Branching on symmetry in a 2-RDM bound: one C–C π bond and one C–C σ bond of the molecule C=CC(C)=CC

The molecule C₆H₁₀ (SMILES C=CC(C)=CC, with its heavy atoms numbered from the left). Bond lengths in Å: C3–C4 1.50; C3–C5 1.34. We keep 4 electrons in 6 localized RHF/6-31G orbitals, and freeze the other 42. Filled in the mean field: 1 = σ(C3–C4), 2 = π(C3–C5). Empty: 3 = π*(C3–C5), 4 = σ*(C3–C4), 5 = outer π(C3–C5), 6 = outer σ(C3–C4). Outer orbitals lie beyond the valence shells.

H = Σ h_pq E_pq + ½ Σ (pq|rs)(E_pq E_rs − δ_qr E_ps), where E_pq = a_p†a_q + b_p†b_q, and a and b annihilate up and down electrons. Our bounds are for this finite model, defined by these rounded integrals, with h_pq = h_qp, (pq|rs) = (qp|rs) = (rs|pq) and all others zero. Repulsion integrals under 12 were replaced by their mean field. All energies are in millihartree.
h11 = −2137, h22 = −1531, h33 = −1246, h44 = −1166, h55 = −638, h66 = −532, h14 = −154, h16 = 150, h23 = −201, h25 = 180, h35 = 145, h46 = 53
(11|11) = 694, (11|22) = 365, (11|33) = 396, (11|44) = 638, (11|55) = 379, (11|66) = 464, (22|22) = 442, (22|33) = 458, (22|44) = 366, (22|55) = 395, (22|66) = 347, (33|33) = 498, (33|44) = 401, (33|55) = 414, (33|66) = 357, (44|44) = 637, (44|55) = 383, (44|66) = 443, (55|55) = 400, (55|66) = 356, (66|66) = 400
(12|12) = 17, (13|13) = 22, (14|14) = 154, (16|16) = 52, (23|23) = 134, (24|24) = 13, (25|25) = 55, (26|26) = 19, (34|34) = 21, (35|35) = 73, (46|46) = 47, (56|56) = 49
(11|14) = 13, (11|16) = −108, (11|23) = 110, (11|25) = −58, (11|35) = −73, (11|46) = −18, (22|14) = 77, (22|16) = −21, (22|25) = −63, (22|35) = −22, (22|46) = −23, (33|14) = 91, (33|16) = −34, (33|25) = −92, (33|35) = −31, (33|46) = −33, (44|14) = 13, (44|16) = −110, (44|23) = 109, (44|25) = −69, (44|35) = −82, (44|46) = −17, (55|14) = 77, (55|16) = −27, (55|23) = 52, (55|25) = −51, (55|35) = −46, (55|46) = −30, (66|14) = 31, (66|16) = −36, (66|23) = 62, (66|25) = −29, (66|35) = −35, (66|46) = −14
(12|13) = 18, (12|24) = 13, (12|34) = 17, (12|56) = 21, (13|24) = 15, (13|34) = 20, (13|45) = −12, (13|56) = 21, (14|23) = 40, (14|25) = −38, (14|35) = −46, (14|46) = −75, (16|23) = −23, (16|25) = 22, (16|35) = 27, (23|35) = −81, (23|46) = −24, (24|34) = 15, (24|56) = 13, (25|35) = 24, (25|46) = 21, (26|56) = 24, (34|45) = −13, (34|56) = 19, (35|46) = 29

We want a narrow window on the energy E of the lowest singlet. Does symmetry help more than further positivity conditions? The variational 2-RDM (two-electron reduced density matrix) lower bound, or bootstrap, is a semidefinite program. Its unknowns are the one- and two-body moments (expectation values), and it minimizes ⟨H⟩ under conditions that the true state meets. The moments that it finds, the minimizer, need not be those of any state. They can be taken real, and averaged over spin rotations and the changes of orbitals' signs that leave H unchanged. We start with the sum rules ⟨N⟩ = 4, ⟨E_pq N⟩ = 4⟨E_pq⟩ and ⟨S²⟩ = 0, and with ⟨O†O⟩ ≥ 0 for every O that removes two electrons (the P condition), adds two (Q) or moves one (G). Our plan from the start is to branch on a symmetry. In the first step we compare that with some cheap conditions, and then we set a target for the gap. At each later step we try further conditions, going on to larger ones, up to a limit, if none gains much. We shortlist them by their results, and from that list keep the cheapest that meets the target, or else the cheapest that gains at least two thirds as much as the best.

For orbital 1, say, α1 = a1†a1, β1 = b1†b1, α1′ = 1 − α1, n1 = E11, m1 = 2 − n1, S1 is its spin, and s1 and d1 project on single and double occupation. A configuration lists the number of electrons in each orbital. The upper bound comes from a trial state, here the lowest singlet eigenvector, at −4819.066. Its main configurations, with their weights rounded down, are 220000 95.9%, 202000 2.9%, 020200 0.58%, 111100 0.18%, 110110 0.10%, 210010 0.05%. Numbers are computed in floating point unless they are called proved. Proved bounds are rounded outwards. Unproved energies and gains can be off by 1 in their last digit, as we round them so that they add up. Working uses the printed numbers, an expectation value given without working uses the unrounded moments, and a 0 may be a small number rounded.

Step 1. P, Q and G give −4820.756, which leaves a gap of 1.690. We show a few of the moments, rounded, in units of 10⁻⁴. We mostly pick ones that differ a lot from the trial state's, or that a test below depends on.
moment | meaning | trial state | minimizer
d6 | outer σ(C3–C4) doubly occupied | 3 | 7
m1m2 | holes in σ(C3–C4) times holes in π(C3–C5) | 48 | 106
m2n4 | holes in π(C3–C5) times electrons in σ*(C3–C4) | 41 | 85
n3n4 | electrons in π*(C3–C5) times electrons in σ*(C3–C4) | 28 | 70
S4·S6 | spin correlation of σ*(C3–C4) and outer σ(C3–C4) | 0 | 1
E32² | a pair from π(C3–C5) to π*(C3–C5) | −3366 | −3423
E41² | a pair from σ(C3–C4) to σ*(C3–C4) | −1551 | −1648
Against the trial state, the minimizer changes the terms of H that move no electrons by +2.21. Among the others, it saves most on moving a pair from σ(C3–C4) to σ*(C3–C4) (−1.49), then a pair from π(C3–C5) to π*(C3–C5) (−0.76), then two electrons from σ(C3–C4) and π(C3–C5) to π*(C3–C5) and σ*(C3–C4) (−0.52).
With K = n3 + n4 + n5 + n6 electrons excited, ⟨K(K − 1)⟩/⟨K⟩ would be 1 for double excitations alone. It is 1.02 in the trial state and 1.18 in the minimizer, whose excitations come in larger bunches.

To find the numbered tests, we scan thousands of simple inequalities at the minimizer, and pick a few that it breaks, favouring short ones with a large estimated gain.

(1) W = 2 S1·S6 − S4·S6 vanishes unless outer σ(C3–C4) has an unpaired electron. If only orbital 1 has one too, W ≥ −3/2, and if only 4 has, W ≥ −¼. If both have, W is ¼ in the quartet and −¼ ± ½√7 in the doublets. So, rounding down, W ≥ −(13/8) s6.
⟨(13/8) s6 + 2 S1·S6 − S4·S6⟩ = (13/8)(4) + 2(−6) − 1 = −6.5, which is impossible. The trial state gives 1.4. Mixing in 6.5/7.9 ≈ 82% of the trial state would repair it, so alone it can close at most that much of the gap.

Erdahl's T1 condition is ⟨O†O + OO†⟩ ≥ 0 for any sum O of products of three annihilators. The three-body terms cancel. T2 is like T1, but for products of a creator followed by two annihilators. Braces limit O to some orbitals. Doublet or quartet limits O to that spin. We can ask that a few orbitals have a positive reduced density matrix, with only the electron numbers and spins that the other orbitals can complete. Its higher moments are new unknowns, shared with any other condition on those orbitals.
A condition's cost is its number of Lagrange multipliers: one for an equation or inequality, and r(r + 1)/2 for each spin block with r rows, which makes 2034 for P, Q and G. Its least eigenvalue is that of its matrix at the current minimizer, in the moments' units, with a row for each distinct product of operators. Its gain is the rise in the bound when we add it and solve again. A density matrix has a row for each allowed state. Higher moments are chosen to make the least eigenvalue as large as possible, even where kept conditions share them.
To search for good orbitals for a type of condition, we estimate the gains of many choices, solve with up to three of the most promising, and list the best. Other candidates may just take the orbitals of a numbered test. In all we solve with 9 conditions, and list 5.
condition | cost | least eigenvalue | gain
(1) alone | 1 | – | 0.085
density matrix of {1,3,6} | 91 | −0.74 | 0.212
(1) for every choice of orbitals | 120 | – | 0.119
T1 on {1,2,3,4} | 220 | −12 | 0.443
quartet T2 on {1,2,3,4} | 300 | −15 | 0.773

Now consider symmetry. Every term of H changes the number of electrons in {1,4,6} by an even amount, so an eigenstate can be taken to have a definite parity there, which is that of the number of singly occupied orbitals.
{1,4,6} is even in the trial state, which requires four inequalities. The minimizer does worst on −s1 + s4 + s6 ≥ 0, with ⟨−s1 + s4 + s6⟩ = −26 + 21 + 4 = −1, which shows that it mixes in the other parity.

We can add the density matrix of such a set with both parities, or branch: solve once with only its even states and once with only its odd ones, and take the lower of the two bounds.
orbitals | both parities | even | odd | gain
{1,4,6} | −4820.546 | −4820.530 | −4179.778 | 0.226
As planned, we branch on {1,4,6}, which gains less than the best of the conditions above, even though we put a low cap on their cost. The density matrix with both parities already gives 0.210 of that gain. Adding all of T1 instead would gain 1.175 at a cost of 2695. The odd branch is already above the trial state, so only the even one needs more work, and its gap is 1.464. We set a target of 0.3. From now on, a density matrix keeps only the states that can occur in that branch.

Step 2. The unit is now 10⁻⁵.
moment | meaning | trial state | minimizer
d3 | π*(C3–C5) doubly occupied | 2947 | 3075
d5 | outer π(C3–C5) doubly occupied | 45 | 61
m1m2 | holes in σ(C3–C4) times holes in π(C3–C5) | 482 | 1074
m1n3 | holes in σ(C3–C4) times electrons in π*(C3–C5) | 372 | 845
E41² | a pair from σ(C3–C4) to σ*(C3–C4) | −15511 | −16488
⟨K(K − 1)⟩/⟨K⟩ is 1.18, against 1.02 in the trial state.

(2) X = α2′ + β3 + β5 − α3 − α5 takes integer values, so X(X − 1) ≥ 0.
⟨½X(X − 1)⟩ = ⟨α3 + α5 − α2′α3 + α2′β3 − α2′α5 + α2′β5 − α3β3 + α3α5 − β3α5 − α3β5 + β3β5 − α5β5⟩ = 3132 + 159 − 3130 + 3070 − 159 + 66 − 3075 + 2 − 10 − 10 + 2 − 61 = −14, which is impossible. The trial state gives 60. So alone it can close at most 14/74 ≈ 19% of the gap.

(3) The spin of σ(C3–C4) can couple to π*(C3–C5) only while that holds one electron, and S1·S3 is −¾ in a singlet and ¼ in a triplet. So S1·S3 ≤ ¼ s3.
⟨¼ s3 − S1·S3⟩ = ¼(115) − 89 ≈ −60, which is impossible. The trial state gives 24.6. So alone it can close at most 60/84.6 ≈ 71% of the gap.

T2′ extends T2 by letting each of its two squares add its own single annihilators, on any of the same orbitals, to O. Three sets in braces give the orbitals for each of O's three factors. A triangle inequality says that the probabilities of an occupation pattern on three spin orbitals and of its opposite have a nonnegative sum.
We solve with 16 conditions, and list 10.
condition | cost | least eigenvalue | gain
(3) alone | 1 | – | 0.082
(2) alone | 1 | – | 0.019
quartet T2 on {1,2,3} | 45 | −38 | 0.049
density matrix of {2,3,5} | 49 | −12 | 0.033
quartet T2 on {1,2,3,4} | 300 | −157 | 0.792
T2′ on {3,4}†{1,2}{3,4} | 336 | −159 | 0.603
density matrix of {1,2,3,4} | 364 | −19 | 1.066
T2 on {3,4}†{1,2}{3,4,5} | 378 | −143 | 0.619
doublet T1 on {3,4}{1,2,3,5}{1,2,3,5} | 406 | −133 | 0.705
all triangle inequalities | 440 | −2.1 | 0.001
We keep quartet T2 on {1,2,3,4}, and the gap falls to 0.672.

Step 3. The unit is now 10⁻⁴.
moment | meaning | trial state | minimizer
m2 | holes in π(C3–C5) | 643 | 655
m1m2 | holes in σ(C3–C4) times holes in π(C3–C5) | 48 | 67
m1n3 | holes in σ(C3–C4) times electrons in π*(C3–C5) | 37 | 46
E31E62 | electrons from σ(C3–C4) to π*(C3–C5) and from π(C3–C5) to outer σ(C3–C4) | −195 | −257
E41E52 | electrons from σ(C3–C4) to σ*(C3–C4) and from π(C3–C5) to outer π(C3–C5) | 643 | 681

We solve with 6 conditions, and list 3.
condition | cost | least eigenvalue | gain
quartet T2 on {1,2,3} | 45 | 6.9 | 0.000
density matrix of {1,2,3,5} | 159 | −0.81 | 0.240
T2 on {3,4,6}†{1,2}{3,5} | 378 | −0.56 | 0.003
The last addition has cut the gain of quartet T2 on {1,2,3} from 0.049 to 0.000. We keep the density matrix of {1,2,3,5}, and the gap falls to 0.432.

Step 4.
moment | meaning | trial state | minimizer
m1 | holes in σ(C3–C4) | 168 | 173
m2 | holes in π(C3–C5) | 643 | 652
n3 | electrons in π*(C3–C5) | 614 | 622
E32² | a pair from π(C3–C5) to π*(C3–C5) | −3366 | −3389
E41E52 | electrons from σ(C3–C4) to σ*(C3–C4) and from π(C3–C5) to outer π(C3–C5) | 643 | 682
Against the trial state, the minimizer changes the terms of H that move no electrons by +0.93. Among the others, it saves most on moving a pair from π(C3–C5) to π*(C3–C5) (−0.31), then two electrons from σ(C3–C4) and π(C3–C5) to σ*(C3–C4) and outer π(C3–C5) (−0.29), then two electrons from σ(C3–C4) and π(C3–C5) to π*(C3–C5) and outer σ(C3–C4) (−0.20).

We solve with 6 conditions, and list 3.
condition | cost | least eigenvalue | gain
quartet T2 on {1,2,3} | 45 | 5.7 | 0.000
density matrix of {1,2,4,6} | 159 | −0.29 | 0.132
T2 on {1,4,6}†{1,4}{2,3} | 378 | −0.24 | 0.001
We keep the density matrix of {1,2,4,6}, and the gap falls to 0.300.

That meets the target, to these digits. Without branching, the same additions and the density matrix of {1,4,6} with both parities would leave 0.334. For comparison, the even branch would leave 0.411 with all of T1 at a cost of 2695, or 0.013 with all of T2′ at a cost of 30201.

For the conditions that we kept, the Lagrange multipliers write H as a constant plus terms with nonnegative expectation values (a sum-of-squares certificate, too long to print). Rounding them and the trial state, checking in exact arithmetic and rounding the result outwards proves that the odd branch is at least −4179.778, and that −4819.366 ≤ E ≤ −4819.065. Strictly, that window is slightly wider than the target.
Evaluating the certificate in the trial state shows where the remaining gap is, rounded so as to add up: 0.051 in P, 0.002 in Q, 0.179 in G, 0.030 in quartet T2 on {1,2,3,4}, 0.021 in the density matrix of {1,2,3,5} and 0.017 in the density matrix of {1,2,4,6}. The other condition has under 0.001.